Do 6fπ and 6hδ cross in LiHe⁴⁺?

An electron in ℝ³ has H = −½Δ − 3/r_A − 2/r_B in atomic units, with A and B fixed R apart. In ξ = (r_A+r_B)/R and η = (r_B−r_A)/R, the level 6fπ has axial angular momentum m = 1, 2 nodes in ξ and 2 nodes in η, and 6hδ has m = 2, no node in ξ and 3 nodes in η (the names are those of the united atom). Are their energies E(R) ever equal?

Bounds are rounded outwards (lower ones down, upper ones up). The column "apart by at least" and the percentage come from the printed bounds.

6fπ starts from charge 5's 6f as −25/72 − 0.003307R². 4pπ, 5dπ and 6fπ never cross, so at large R they end at −9/32 (n = 4 on A), −9/50 (n = 5 on A) and −1/8 (n = 4 on B) (in a tie B's state is lower, as it feels the larger neighbour), 6fπ with parabolic numbers n₁ = 2, n₂ = 0. There it is about −1/8 − 3/R + 18/R².
6hδ starts from charge 5's 6h as −25/72 − 0.0006475R². 3dδ, 4fδ, 5gδ and 6hδ never cross, so at large R they end at −1/2 (n = 3 on A), −9/32 (n = 4 on A), −2/9 (n = 3 on B) and −9/50 (n = 5 on A), 6hδ with parabolic numbers n₁ = 0, n₂ = 2. There it is about −9/50 − 2/R − 10/R².
These series put 6fπ lower at small R and 6hδ lower at large R.

With E = −2p²/R², 2r_Ar_B(H−E) is the sum of X = −∂(ξ²−1)∂ + m²/(ξ²−1) + p²(ξ²−1) − 5Rξ on ξ > 1 and Y = −∂(1−η²)∂ + m²/(1−η²) + p²(1−η²) − Rη on |η| < 1. 6fπ pairs X's third eigenvalue α with Y's third β, and 6hδ the lowest with the fourth. As α + β grows with p and vanishes at the level, a level is above a trial energy exactly when its α + β > 0 there. On Laguerre and Legendre series, X and Y are diagonal plus a sum of squares. Dropping the squares beyond a cut gives exact floors under α and β, and zeroing the coefficients beyond it gives ceilings.
At R = 4 and p = 1.7, 6fπ has α ≤ −13.9 and β ≤ 13.7, so α + β ≤ −0.2; 6hδ has α ≥ −31.4 and β ≥ 31.6, so α + β ≥ 0.2. So 6fπ < −2(1.7/4)² < 6hδ.
At R = 6 and p = 2.55, 6fπ has α ≥ −14.9 and β ≥ 15.8, so α + β ≥ 0.9; 6hδ has α ≤ −34.2 and β ≤ 33.8, so α + β ≤ −0.4. So 6hδ < −2(2.55/6)² < 6fπ.
Hence they cross between 4 and 6. At 6, cuts at N Laguerre and L Legendre terms give:
N | L | 6hδ | 6fπ | apart by at least | time
4 | 5 | [−0.408, −0.365] | [−0.358, −0.347] | 0.007 | 7 ms
4 | 7 | [−0.3672, −0.3668] | [−0.3531, −0.3472] | 0.0137 | 6 ms
5 | 7 | [−0.3672, −0.3668] | [−0.3517, −0.3515] | 0.0151 | 7 ms

Bisecting [4, 6], with cuts that enclose each level to 1/30 of their difference before rounding:
R | 6fπ | 6hδ | lower | N, L (each the larger of the two levels')
5 | [−0.3596, −0.3595] | [−0.3621, −0.3619] | 6hδ | 5, 8
4.5 | [−0.3628, −0.3627] | [−0.3596, −0.3594] | 6fπ | 5, 7
4.8 | [−0.360928, −0.360927] | [−0.360999, −0.360997] | 6hδ | 6, 8
4.6 | [−0.3622, −0.3621] | [−0.3601, −0.3600] | 6fπ | 5, 7
4.7 | [−0.3616, −0.3615] | [−0.3606, −0.3605] | 6fπ | 6, 8
4.75 | [−0.36126, −0.36124] | [−0.36076, −0.36074] | 6fπ | 6, 8
4.78 | [−0.36106, −0.36105] | [−0.36090, −0.36089] | 6fπ | 6, 8
4.79 | [−0.360993, −0.360992] | [−0.360949, −0.360947] | 6fπ | 6, 8
A crossing lies in [4.79, 4.8], a range of 0.21%. The product RE falls as R grows, by the virial theorem, so the energy there is between 4.8×(−0.36093)/4.79 ≥ −0.3617 and 4.79×(−0.36099)/4.8 ≤ −0.3602, using long cuts for 6fπ's floor at 4.8 and its ceiling at 4.79.

There, uncertified, 6fπ has kinetic energy 0.330, ⟨ξ⟩ = 2.37 and ⟨η⟩ = −0.08 in its eigenfunctions of X and Y, and 6hδ has 0.385, 2.74 and −0.03, so the slopes differ by 0.055/4.79 ≈ 0.011.

Since RE falls, on a stretch [x, y] the difference 6fπ − 6hδ is at least (y × 6fπ's floor at y − x × 6hδ's ceiling at x)/y:
on [9.9, 12], (9.9×0.374 − 12×0.297)/12 ≥ 0.0115;
on [8.7, 9.9], (8.7×0.375 − 9.9×0.316)/9.9 ≥ 0.0135;
on [7.82, 8.7], (7.82×0.373 − 8.7×0.327)/8.7 ≥ 0.00827;
on [7.21, 7.82], (7.21×0.371 − 7.82×0.335)/7.82 ≥ 0.00706;
on [6.76, 7.21], (6.76×0.37 − 7.21×0.341)/7.21 ≥ 0.00590;
on [6.42, 6.76], (6.42×0.368 − 6.76×0.345)/6.76 ≥ 0.00449;
on [6.15, 6.42], (6.15×0.367 − 6.42×0.348)/6.42 ≥ 0.00356;
on [6, 6.15], (6×0.366 − 6.15×0.351)/6.15 ≥ 0.00607.
That excludes a crossing from 6 to 12.